24 + 5 + 3 unequal charges on the sphere S² with the logarithmic repulsion −ln r

32 classical particles lie on the unit sphere in ℝ³: 24 of kind A with charge q = 1, 5 of kind B with charge q = 2 and 3 of kind C with charge q = 4. A pair at chord distance r has the energy qq′ times −ln r. Enclose the lowest total energy E₀.

Bounds are rounded outwards (lower ones down, upper ones up). Unless stated otherwise, gaps come from the printed bounds.

With t = x·y = 1 − r²/2, two unit charges have f(t) = −½ ln(2 − 2t). The zonal polynomials of S² are P₁ = t, P₂ = (3t² − 1)/2, P₃ = (5t³ − 3t)/2, P₄ = (35t⁴ − 30t² + 3)/8, … By the addition theorem, Σ_ij z_i z_j P_k(t_ij) ≥ 0 for any weights z.

First take z = q. Then any h = Σ c_k P_k ≤ f with c₁, c₂, … ≥ 0 gives E₀ ≥ [2116c₀ − 92h(1)]/2, as Σq = 46 and Σq² = 92. That is the Delsarte–Yudin problem for M = 23 equal particles. If their low multipoles vanished, a particle's partners would have Σ t^j = M⟨t^j⟩ − 1, with the uniform average ⟨t^j⟩, that is −1, 6.6667, −1, 3.6, −1, 2.2857, … The best h of degree m touches f at the nodes t of their Gauss or Radau rule, with weights w, and proves 46 Σ w f. The table skips some m, and uses the unrounded t and w.
m | t (w) | f(t) | lower bound
1 | −1/22 (22) | −0.3688 | −373.3
2 | −1 (5.46), 0.270 (16.54) | −0.6931, −0.1893 | −318.2
3 | −0.601 (10.86), 0.496 (11.14) | −0.5820, −0.003967 | −292.7
4 | −1 (2.39), −0.336 (11.05), 0.595 (8.57) | −0.6931, −0.4915, 0.1053 | −284.26
5 | −0.794 (5.84), −0.082 (9.48), 0.661 (6.67) | −0.6388, −0.3858, 0.1948 | −280.19
7 | −0.899 (2.96), −0.491 (6.21), 0.119 (7.35), 0.699 (5.48) | −0.6672, −0.5461, −0.2831, 0.2533 | −278.67

A single h touches f at the same t for all pairs, whatever their charges. Instead give pairs of the kinds a and b their own h_ab = c_ab + Σ G_k[a, b] P_k ≤ f. If the matrices G_k are positive semidefinite, each multipole term T_k = ½ Σ_ij q_i q_j G_k[a_i, a_j] P_k(t_ij) is nonnegative, and E is a constant plus Σ_pairs qq′(f − h_ab) + Σ T_k. A certificate of degree 3, checked in interval arithmetic, is
h_AA = −0.2455 + 0.642 P₁ + 0.249 P₂ + 0.107 P₃
h_AB = −0.246 + 0.632 P₁ + 0.238 P₂ + 0.093 P₃
h_AC = −0.249 + 0.612 P₁ + 0.216 P₂ + 0.071 P₃
h_BB = −0.2468 + 0.623 P₁ + 0.228 P₂ + 0.083 P₃
h_BC = −0.2509 + 0.603 P₁ + 0.207 P₂ + 0.063 P₃
h_CC = −0.2566 + 0.584 P₁ + 0.188 P₂ + 0.048 P₃
The G_k pass an exact positivity test, with determinants 1.4×10⁻⁷, 7.0×10⁻⁹, 2.8×10⁻⁸. The constant is qq′c_ab for each pair, less ½q² Σ_k G_k[a, a] for each particle:
E₀ ≥ 276 × (−0.2455) + 240 × (−0.246) + 288 × (−0.249) + 40 × (−0.2468) + 120 × (−0.2509) + 48 × (−0.2566) − 12 × 0.998 − 10 × 0.934 − 24 × 0.82 = −291.8028.

Semidefinite programs give the best certificates. The middle columns are the dual optimum's nearest shell with at least 0.05 partners, as t (partners), and are uncertified.
degree | A around A | A around B | A around C | B around B | B around C | C around C | lower bound | seconds
1 | 0.0005 (23) | −0.022 (24) | −0.071 (24) | −0.045 (4) | −0.095 (5) | −0.147 (2) | −372.9 | 0.1
2 | 0.332 (17.8) | 0.301 (18.27) | 0.232 (16.7) | 0.268 (3.06) | 0.197 (3.63) | 0.12 (2) | −317.6 | 0.1
3 | 0.571 (12.69) | 0.533 (10.85) | 0.441 (10.98) | 0.492 (2.58) | 0.398 (2.78) | 0.299 (1.41) | −291.6 | 0.2
6 | 0.796 (6.47) | 0.739 (3.61) | 0.576 (7.58) | 0.679 (2.83) | 0.517 (1.49) | 0.354 (1.37) | −276.26 | 0.4
10 | 0.847 (3.51) | 0.771 (5.47) | 0.653 (5.48) | 0.678 (1.37) | 0.549 (0.25) | 0.402 (1.81) | −274.453 | 0.8
16 | 0.847 (3.41) | 0.777 (4.59) | 0.654 (6.75) | 0.695 (0.93) | 0.558 (1.37) | −0.086 (0.93) | −274.4114 | 0.8
24 | 0.847 (3.17) | 0.776 (4.92) | 0.653 (7.55) | 0.694 (1.11) | 0.557 (0.74) | −0.075 (0.06) | −274.4098 | 1.8

The best of 800 numerical descents (point group C1) has its nearest pairs in these ranges (up to four in a row).
pairs | t (partners) | energy of all such pairs
A around A | 0.87 to 0.78 (3.42), 0.63 to 0.41 (3.58), 0.34 to −1 (16) | −67.3164
A around B | 0.8 to 0.74 (4.6), 0.53 to 0.31 (5.6), 0.24 to 0.13 (1), 0.05 (0.2) | −57.0479
A around C | 0.67 to 0.63 (6.67), 0.31 to 0.16 (6), −0.03 (0.33), −0.17 to −0.31 (4.33) | −74.9797
B around B | 0.73 to 0.7 (0.8), 0.24 (0.4), −0.18 to −0.24 (1.2), −0.61 to −0.73 (1.6) | −13.5422
B around C | 0.58 to 0.56 (1.33), 0.17 to 0.07 (1.33), −0.14 (0.33), −0.31 (0.33) | −36.9765
C around C | −0.06 (0.67), −0.36 (0.67), −0.86 (0.67) | −24.4842
So −274.4098 ≤ E₀ ≤ −274.3469. Relative to the correlation energy (the 78.88 saved over random positions), the gap is 5.5% with a single h of degree 7, and with matrices 125% at degree 1, 55% at 2, 22% at 3, 2.4% at 6, 0.13% at 10, 0.082% at 16 and 0.080% at 24.

From unrounded values, the last gap comes from f − h on AA pairs (20%), T₁₀ (11%), f − h on AB pairs (10%), T₁₁ (8%) and other terms, each no larger (51% in all). In the degree-24 certificate, the top eigenvectors of G₁, G₂, …, times the charges, weight a C 3.73, 3.23, 2.52, 1.68, 0.79, −0.08, −0.82, −1.35 times as much as an A, against the charge ratio 4.